Order of two Bloch levels at Γ in a rectangular lattice with plane group pm

A particle in the infinite continuum has H = −∇² + V, with

V = −0.1 C₁ − 0.05 C₂ + 0.05 C₃
C₁ = cos y
C₂ = sin y
C₃ = cos x sin y

The coordinates are the phases bᵢ·r of the cell's reciprocal basis, so ∇² = ∂x² + 0.5∂y², with energies in units of ħ²b₁²/2m. Reciprocal vectors G = (h, j) have integer entries, and |G|² = h² + 0.5j².

At Bloch vector k = (0, 0), sector A is odd under (x, y) → (−x, y). Sector B is even under (−x, y). Bound their lowest levels, E_A and E_B, and Δ = E_B − E_A.

Bounds are rounded outwards (lower ones down, upper ones up). Percentages and bounds on Δ come from the printed numbers.

Term by term V ≥ −(0.1×1 + 0.05×1 + 0.05×1) = −0.2, and subdividing the cell proves V ≥ v = −0.142.

Sector A has symmetrized waves of kinetic energy 1, 1.5, 1.5, …, of which seven are needed.

function | kinetic energy t | mean square
f₁ = sin x | 1 | 1/2
f₂ = sin x sin y | 1.5 | 1/4
f₃ = sin x cos y | 1.5 | 1/4
f₄ = sin x sin 2y | 3 | 1/4
f₅ = sin x cos 2y | 3 | 1/4
f₆ = sin 2x sin y | 4.5 | 1/4
f₇ = sin 2x sin 2y | 6 | 1/4

C₁f₁ = f₃
C₂f₁ = f₂
C₃f₁ = (1/2) f₆
Vf₁ = −0.05 f₂ − 0.1 f₃ + 0.025 f₆
C₁f₃ = (1/2) f₁ + (1/2) f₅
C₂f₃ = (1/2) f₄
C₃f₃ = (1/4) f₇
Vf₃ = −0.05 f₁ − 0.025 f₄ − 0.05 f₅ + 0.0125 f₇

So f₁ has energy θ = 1, and squared couplings (after normalization) w₂ = 0.05²/2 = 0.00125, w₃ = 0.1²/2 = 0.005 and w₆ = 0.025²/2 = 0.0003125. Orthogonal to f₁ and f₃, H ≥ t + v ≥ 1.5 − 0.142 = 1.358. So E = 0.9867 is a lower bound if the Schur complement of H − E on f₁ and f₃ is nonnegative. Each other function lowers that by at most the product of its couplings over t + v − E, which leaves 1/2 × [[a, b], [b, c]], with
a = 0.0133 − 0.00125/0.3713 − 0.0003125/3.3713 ≥ 0.00984
c = 0.25665 − 0.0015625/1.8713 − (1/12800)/4.8713 ≥ 0.25579
b = −0.05
As a > 0 and ac ≥ b², E_A ≥ 0.9867. From above, f₁ + u f₃ has energy (1 − 0.1 u + 0.75 u²)/(1 + 0.5 u²), and u = 0.2 gives E_A ≤ 0.9902.

Sector B starts at t = 0, 0.5, 0.5, …, of which seven are needed.

function | t | mean square
g₁ = 1 | 0 | 1
g₂ = cos y | 0.5 | 1/2
g₃ = sin y | 0.5 | 1/2
g₄ = cos x sin y | 1.5 | 1/4
g₅ = cos 2y | 2 | 1/2
g₆ = sin 2y | 2 | 1/2
g₇ = cos x sin 2y | 3 | 1/4

C₁g₁ = g₂
C₂g₁ = g₃
C₃g₁ = g₄
Vg₁ = −0.1 g₂ − 0.05 g₃ + 0.05 g₄
C₁g₂ = (1/2) g₁ + (1/2) g₅
C₂g₂ = (1/2) g₆
C₃g₂ = (1/2) g₇
Vg₂ = −0.05 g₁ − 0.05 g₅ − 0.025 g₆ + 0.025 g₇

Here θ = 0, and w₂ = 0.1²/2 = 0.005, w₃ = 0.05²/2 = 0.00125 and w₄ = 0.05²/4 = 0.000625. Keeping g₁ and g₂, with E = −0.0136 below 0.5 − 0.142:
a = 0.0136 − 0.00125/0.3716 − 0.000625/1.3716 ≥ 0.00978
c = 0.2568 − 0.0015625/1.8716 − (1/6400)/2.8716 ≥ 0.25591
b = −0.05
As a > 0 and ac ≥ b², E_B ≥ −0.0136. From above, g₁ + u g₂ has energy (−0.1 u + 0.25 u²)/(1 + 0.5 u²), and u = 0.2 gives E_B ≤ −0.0098.

So far −1.0038 ≤ Δ ≤ −0.9965, which already puts B lower. Now let P project on a sector's n functions of least kinetic energy, listed above or not. Ritz's upper bound ignores the rest. Schur's lower bound keeps the couplings to them, but lowers V to −0.142 among them. Aronszajn's lowers W = V + 0.142 ≥ 0 to WP(PWP)⁻¹PW, and also bounds the second level, which Temple's inequality needs.

sector | n | Ritz (upper) | Schur | Aronszajn | Temple | (upper − best lower)/splitting | time
A | 1 | 1.000 | 0.983 | 0.984 | 0.981 | 1.6% | 4 ms
A | 3 | 0.98780 | 0.98766 | 0.98766 | 0.98704 | 0.014% | 3 ms
A | 8 | 0.98767434 | 0.98767333 | 0.98767334 | 0.98766479 | 0.00010% | 3 ms
B | 1 | 0.000 | −0.018 | −0.016 | −0.020 | 1.6% | 3 ms
B | 3 | −0.01220 | −0.01270 | −0.01269 | −0.01357 | 0.049% | 4 ms
B | 8 | −0.0126457 | −0.0126504 | −0.0126503 | −0.0126718 | 0.00046% | 4 ms

Hence −1.00032464 ≤ Δ ≤ −1.00031904, and B is lower. Among all the levels at this k (uncertified), E_A is band 4 and E_B is band 1.

First-order perturbation theory gives Δ = −1. Second order gives 1 − 0.00625/0.5 − 0.0003125/3.5 ≈ 0.98741 for A, which is provably too low, by about 0.026% of |Δ|. For B it gives 0 − 0.00625/0.5 − 0.000625/1.5 ≈ −0.01292, which is provably too low, by about 0.027% of |Δ|.

Against E_B ≈ −0.0126501 (from a more precise calculation), at n = 3 the Ritz value, −0.0122022, is 0.0004479 too high and the Schur bound, −0.0126925, is 0.0000424 too low. The omitted part of the state has mean kinetic energy 1.5 and mean potential −0.01 (uncertified), where the bound assumes −0.142. Giving every omitted function the least of their kinetic energies, 1, makes the Schur bound −0.0129988, which multiplies its error by 8.2. Using the floor −0.2 instead makes the Schur bound −0.0127137, which multiplies its error by 1.5.